Ground-state bootstrap of three planar rotors with nematic coupling

The angles φⱼ have period 2π, and nⱼ = −i ∂/∂φⱼ has no cut-off. H = n₁² + 0.5n₂² + n₃² + V, with
  V = 4 cos 2φ₁ + 4 cos 2φ₂ + 4 cos 2φ₃ − 0.5 cos(2φ₁ − 2φ₃) − 0.5 cos(2φ₁ − 2φ₂) − 0.5 cos(2φ₂ − 2φ₃).
Bound the ground energy E₀ on both sides.

Bounds are rounded outwards (lower ones down, upper ones up). Gaps and growth factors come from the printed numbers.

The ground state is invariant under φ₃ → φ₃ + π, φ₂ → φ₂ + π, φ₁ → φ₁ + π, (φ₁, φ₂, φ₃) → (−φ₁, −φ₂, −φ₃) and (φ₁, φ₃) → (φ₃, φ₁). For an angle θ, write i[H, θ] = 2κm with [θ, m] = i, and V′ = i[m, V]. The stationarity of m sin tθ is the recursion 2κt⟨m cos tθ m⟩ = ⟨V′ sin tθ⟩ − ½κt³⟨cos tθ⟩. For instance, at t = 1:
  θ = 2φ₁: κ = 4, m = 0.5n₁, V′ = −4 sin 2φ₁ + 0.5 sin(2φ₁ − 2φ₃) + 0.5 sin(2φ₁ − 2φ₂)
    ⟨m cos θ m⟩ = (−8 − 8⟨cos 2φ₁⟩ + ⟨cos 2φ₂⟩ + ⟨cos 2φ₃⟩ + 8⟨cos 4φ₁⟩ − ⟨cos(4φ₁ − 2φ₃)⟩ − ⟨cos(4φ₁ − 2φ₂)⟩)/32
  θ = 2φ₁ − 2φ₃: κ = 8, m = 0.25n₁ − 0.25n₃, V′ = −2 sin 2φ₁ + 2 sin 2φ₃ + 0.5 sin(2φ₁ − 2φ₃) + 0.25 sin(2φ₁ − 2φ₂) + 0.25 sin(2φ₂ − 2φ₃)
    ⟨m cos θ m⟩ = (2 − 8⟨cos 2φ₁⟩ − 8⟨cos 2φ₃⟩ − 32⟨cos(2φ₁ − 2φ₃)⟩ + ⟨cos(2φ₁ − 2φ₂)⟩ + ⟨cos(2φ₂ − 2φ₃)⟩ + 8⟨cos(4φ₁ − 2φ₃)⟩ + 8⟨cos(2φ₁ − 4φ₃)⟩ − 2⟨cos(4φ₁ − 4φ₃)⟩ − ⟨cos(4φ₁ − 2φ₂ − 2φ₃)⟩ − ⟨cos(2φ₁ + 2φ₂ − 4φ₃)⟩)/128

For a real periodic F, H is the local energy ε = (H exp F)/exp F plus a positive form in the operators ∂ⱼ − ∂ⱼF. Take
  F = −0.61 cos 2φ₁ − 0.97 cos 2φ₂ − 0.61 cos 2φ₃ + 0.04 cos(2φ₁ − 2φ₃) + 0.04 cos(2φ₁ − 2φ₂) + 0.04 cos(2φ₂ − 2φ₃)
  ∂₁F = 1.22 sin 2φ₁ − 0.08 sin(2φ₁ − 2φ₃) − 0.08 sin(2φ₁ − 2φ₂)
  ∂₂F = 1.94 sin 2φ₂ + 0.08 sin(2φ₁ − 2φ₂) − 0.08 sin(2φ₂ − 2φ₃)
  ∂₃F = 1.22 sin 2φ₃ + 0.08 sin(2φ₁ − 2φ₃) + 0.08 sin(2φ₂ − 2φ₃)
  ε = −2.4453 + 1.7352 cos 2φ₁ + 2.2552 cos 2φ₂ + 1.7352 cos 2φ₃ + 0.7442 cos 4φ₁ − 0.1832 cos(2φ₁ − 2φ₃) − 0.2664 cos(2φ₁ − 2φ₂) + 0.9409 cos 4φ₂ − 0.2664 cos(2φ₂ − 2φ₃) + 0.7442 cos 4φ₃ − 0.0976 cos(4φ₁ − 2φ₃) − 0.0976 cos(4φ₁ − 2φ₂) − 0.0976 cos(2φ₁ − 4φ₃) − 0.0776 cos(2φ₁ − 4φ₂) − 0.0776 cos(4φ₂ − 2φ₃) − 0.0976 cos(2φ₂ − 4φ₃) + 0.0064 cos(4φ₁ − 4φ₃) + 0.0064 cos(4φ₁ − 2φ₂ − 2φ₃) + 0.0048 cos(4φ₁ − 4φ₂) + 0.0064 cos(2φ₁ + 2φ₂ − 4φ₃) + 0.0032 cos(2φ₁ − 4φ₂ + 2φ₃) + 0.0048 cos(4φ₂ − 4φ₃)
A sum of squares proves ε ≥ −7, so E₀ ≥ −7.

At level L, an operator O combines products of up to L of V's exponentials, and of up to L − 1 with one nⱼ. Every state has ⟨O†O⟩ ≥ 0, and the ground state is stationary and has ⟨O†[H, O]⟩ ≥ 0 too. The least and greatest ⟨H⟩ that they allow bound E₀, by exactly checked semidefinite duals. The gap is from the lower bound to the best trial energy, relative to the energy gained from V, −E₀ ≈ 5.86.

L | operators | lower, from ⟨O†O⟩ alone | lower | upper | gap | seconds
1 | 16 | −6.85 | −6.56 | none | 0.12 | 0.1
2 | 94 | −5.97 | −5.8643 | −4.07 | 0.0014 | 4

Trial states give E₀ ≤ −5.844 (a product state) and E₀ ≤ −5.8559 (all |nⱼ| ≤ 9). With constraints left out at level 2:

restriction | lower | distance from the best trial energy grows by
no exponential multiplies an nⱼ | −6.06 | ×24
only multiples of one term's angle | −5.870 | ×1.7
⟨O†[H, O]⟩ ≥ 0 only at level 1, stationarity kept | −5.96 | ×12
no product of two exponentials | −6.01 | ×18
no new operator uses 2φ₁ or 2φ₃ | −5.97 | ×14

The constraints bound other means too. The last two columns are uncertified.

mean of | certified at level 2, with ⟨H⟩ ≤ the trial energy | an optimum of ⟨O†O⟩ ≥ 0 at level 1 | product state
cos(2φ₁ − 2φ₂) | [0.506, 0.528] | 0.54 | 0.50
cos(2φ₁ − 2φ₃) | [0.428, 0.463] | 0.48 | 0.42
cos 2φ₁ | [−0.667, −0.642] | −0.68 | −0.65
cos 2φ₂ | [−0.771, −0.758] | −0.77 | −0.76
n₁² | [1.06, 1.19] | 0.86 | 1.10
n₁n₂ | [−0.064, −0.048] | −0.045 | 0 within 10⁻⁴

Second-order perturbation theory gives −8.06, which is provably too low. The harmonic approximation min V + ½Σω, with min V ≈ −13.5 and ω ≈ 4.37, 6.08, 6.63, gives −4.96, which is provably too high.